Is there a gap in a qutrit chain with the moves 01 ↔ 20 and 11 ↔ 21?

Each site of an infinite chain has the states |0⟩, |1⟩, |2⟩, and H = Σhᵢ, where hᵢ acts on 2 consecutive sites as P₁ + P₂ + P₃, with orthogonal projectors on
P₁: 3|01⟩ − 2|20⟩
P₂: 3|11⟩ − 2|21⟩
P₃: |02⟩
Bound Δ, the infimum of the positive spectrum over all finite defects and domain walls between zero-energy states.

All bounds are rounded outwards (lower ones down, upper ones up).

The moves conserve the count N(1) + N(2). Up to period 3, the repeating patterns on which no term acts are 0 and 2.

Upper bounds. H maps a finite defect in such patterns only to other shapes and positions of it, and any positive level among these is at least Δ. A search of hundreds of defects for low levels gave these examples:
- …000 222… cannot move. On it H = 1.
- …000 1 222… and …000 20 222… form a closed class, which stays in place. On it 13H = [[9,−6], [−6,30]]. Here the lowest level is (39 − 3√65)/26 ≤ 0.5698.
- …000 1 000… and …000 2 000… form a closed class, which stays in place. On it 13H = [[9,−6], [−6,17]]. Here the lowest level is (13 − 2√13)/13 ≤ 0.4453.
- …222 1 000… reaches more than 1000 shapes. Keeping 3, 10, 40, 200, 1000 of them, always adding the narrowest neighbour (widths up to 3, 5, 7, 9, 11), and minimizing ⟨H²⟩/⟨H⟩, which ignores zero modes, gives Δ ≤ 0.183, 0.0666, 0.0305, 0.0174, 0.0123.

On 3 sites, h₁+h₂ splits the strings on which it acts into connected classes:
001 020 (and 1 more with this spectrum): [[9,−6], [−6,17]]/13, characteristic polynomial 13x² − 26x + 9, eigenvalues (13 − 2√13)/13, (13 + 2√13)/13
002 (and 2 more with this spectrum): 1
010 200 (and 3 more with this spectrum): [[9,−6], [−6,4]]/13, eigenvalues 0, 1
011 021 201 220: [[18,−6,−6,0], [−6,17,0,0], [−6,0,13,−6], [0,0,−6,4]]/13, characteristic polynomial 2197x⁴ − 8788x³ + 10985x² − 4394x + 144, eigenvalues 0.0359, 0.734, 1.27, 1.96
111 121 211 221: [[18,−6,−6,0], [−6,4,0,0], [−6,0,13,−6], [0,0,−6,4]]/13, characteristic polynomial x(x − 1)(13x² − 26x + 4), eigenvalues 0, (13 − 3√13)/13, 1, (13 + 3√13)/13

Lower bounds. Let εₘ be the least nonzero level of m consecutive terms with open ends. Terms more than 1 apart commute, so their products are ≥ 0, and ‖h‖ ≤ 1. Squaring the block and adding its translates, as Knabe did, then gives Δ ≥ (mεₘ − 1)/(m − 1), which no length below makes positive. A semidefinite program also looks for a γ for which H² − γH splits into positive m-term pieces and positive distant products, so Δ ≥ γ.
m | largest matrix | εₘ ≥ | in the class of | unknowns in the program | γ | seconds
2 | 4 | 0.0359 | 011 | 3 | fails (≈ −0.67) | 0.02
3 | 8 | 0.0359 | 0110 | 29 | fails (≈ −0.094) | 0.04
4 | 16 | 0.0322 | 11111 | 165 | fails (≈ −0.040) | 0.1
5 | 32 | 0.0210 | 111111 | 839 | fails (≈ −0.015) | 0.5
6 | 64 | 0.0159 | 1111111 | 4143 | fails (≈ −0.0053) | 15
7 | 128 | 0.0129 | 11111111 | – | not run | 0.6
8 | 256 | 0.0109 | 111111111 | – | not run | 1

So Δ ≤ 0.0123, and none of these lower bounds is positive.